Rydberg blockade on a 14-site patch of the square lattice, at detuning Δ = 1

14 atoms sit on a square grid of spacing 1 (dots are empty):
  1  2  3  .
  4  5  6  7
  8  9 10 11
 12 13 14  .
A radius of 1.6 blockades 36 pairs. No such pair may be doubly excited. In units of half the Rabi frequency, H = −Σ σˣᵢ − Δk on the allowed configurations, where k counts excited atoms and Δ = 1. Bound the lowest energy E₀.

Bounds, including those on Hψ/ψ, ⟨k⟩ and the cliques' levels, are rounded outwards (lower ones down, upper ones up). Widths come from the printed bounds.

Keeping the blockade only inside the cliques {1,2,4,5}, {3,6,7}, {8,9,12,13}, {10,11,14} enlarges the space, which can only lower the energy. Each clique is then a superatom whose drive grows as √size, with lowest level −(1 + √(1 + 4×4))/2 > −2.562 and −(1 + √(1 + 4×3))/2 > −2.303, so E₀ ≥ −2×2.562 − 2×2.303 = −9.73.

Off-diagonal elements are ≤ 0, so E₀ ≥ min Hψ/ψ for any ψ > 0 (Barta). The N(k) configurations with k excitations leave at most F(k) atoms free to be excited. Take ψ = 0.71ᵏ. Then Hψ/ψ (last column) is lowest for an excited set that leaves the most free:
k | N | such a set | its free atoms | F | −k/0.71 − k − 0.71F ≥
0 | 1 | {} | {1…14} | 14 | −9.94
1 | 14 | {1} | {3,6…14} | 10 | −9.51
2 | 55 | {1,3} | {8…14} | 7 | −9.79
3 | 70 | {1,3,11} | {8,9,12,13} | 4 | −10.07
4 | 21 | {1,3,8,10} | {} | 0 | −9.64
So this ψ gives E₀ ≥ −10.07. From above, ψ = 0.75ᵏ weights the rows by N×0.5625ᵏ ≈ 1, 7.88, 17.4, 12.5, 2.10. The unrounded weights give ⟨k⟩ ≥ 2.166, so E₀ ≤ −(1 + 2/0.75)⟨k⟩ ≤ −7.94.

Now let ψ be any function of k. Barta gives E₀ ≥ −9.84 if every ratio r(k) = ψ(k+1)/ψ(k) has F(k)r(k) ≤ 9.84 − k − k/r(k−1). Rounding each down:
  r(0) = 9.84/14 → 0.702
  r(1) = (9.84 − 1 − 1/0.702)/10 → 0.741
  r(2) = (9.84 − 2 − 2/0.741)/7 → 0.734
  r(3) = (9.84 − 3 − 3/0.734)/4 → 0.688
and finally 9.84 − 4 − 4/0.688 ≈ 0.026 ≥ 0. This is a tridiagonal eigenproblem with squared off-diagonals (k+1)F(k) = 14, 20, 21, 16. Rayleigh's upper bound replaces F(k) by its mean (k+1)N(k+1)/N(k), giving 14, 2²×55/14 ≈ 15.7, 3²×70/55 ≈ 11.5, 4²×21/70 ≈ 4.80.

Or each excited atom brings its own factor:
atoms | neighbours | factor | true occupation ≈
1, 12 | 1: {2,4,5} | 0.76 | 0.39
3, 14 | 3: {2,5,6,7} | 0.93 | 0.34
7, 11 | 7: {3,6,10,11} | 0.76 | 0.17
2, 13 | 2: {1,3,4,5,6} | 0.53 | 0.06
4, 8 | 4: {1,2,5,8,9} | 0.76 | 0.15
6, 10 | 6: {2,3,5,7,9,10,11} | 0.53 | 0.07
5, 9 | 5: {1,2,3,4,6,8,9,10} | 0.53 | 0.03
Of the 161 configurations, none is worse than the first of these three:
  none excited, all free: −6×0.76 − 6×0.53 − 2×0.93 ≥ −9.600
  {3,4,11,13} excited, none free: −4 − 1/0.93 − 2/0.76 − 1/0.53 ≥ −9.594
  {1,3,9,11} excited, none free: −4 − 2/0.76 − 1/0.93 − 1/0.53 ≥ −9.594
So E₀ ≥ −9.600, against −10.07 with one factor.

Barta's and Rayleigh's bounds, each optimized separately, with parameters counted after symmetry and widths relative to the 4.3571 that driving provably gains below −4:
  ψ(k), from the two tridiagonal eigenvalues (4 parameters): [−9.8333, −8.0027], 42%
  a factor per excited atom (7 parameters): [−9.5959, −8.2850], 30%
  × a function of k (10 parameters): [−9.0544, −8.2979], 17%
  × a factor per free atom (16 parameters): [−8.5476, −8.3517], 4.5%
  × pair factors at distance 2 in the blockade graph (31 parameters): [−8.4979, −8.3535], 3.3%
  eigenvector (all 161 configurations): [−8.3572, −8.3571]

Eigenvectors also give E₀ ≥ −7.7796 at Δ = 0.75 and −8.982 at 1.25. By concavity in Δ, the ground state's ⟨k⟩ lies between 4(8.3571 − 7.7796) = 2.31 and 4(8.982 − 8.3571) = 2.4996.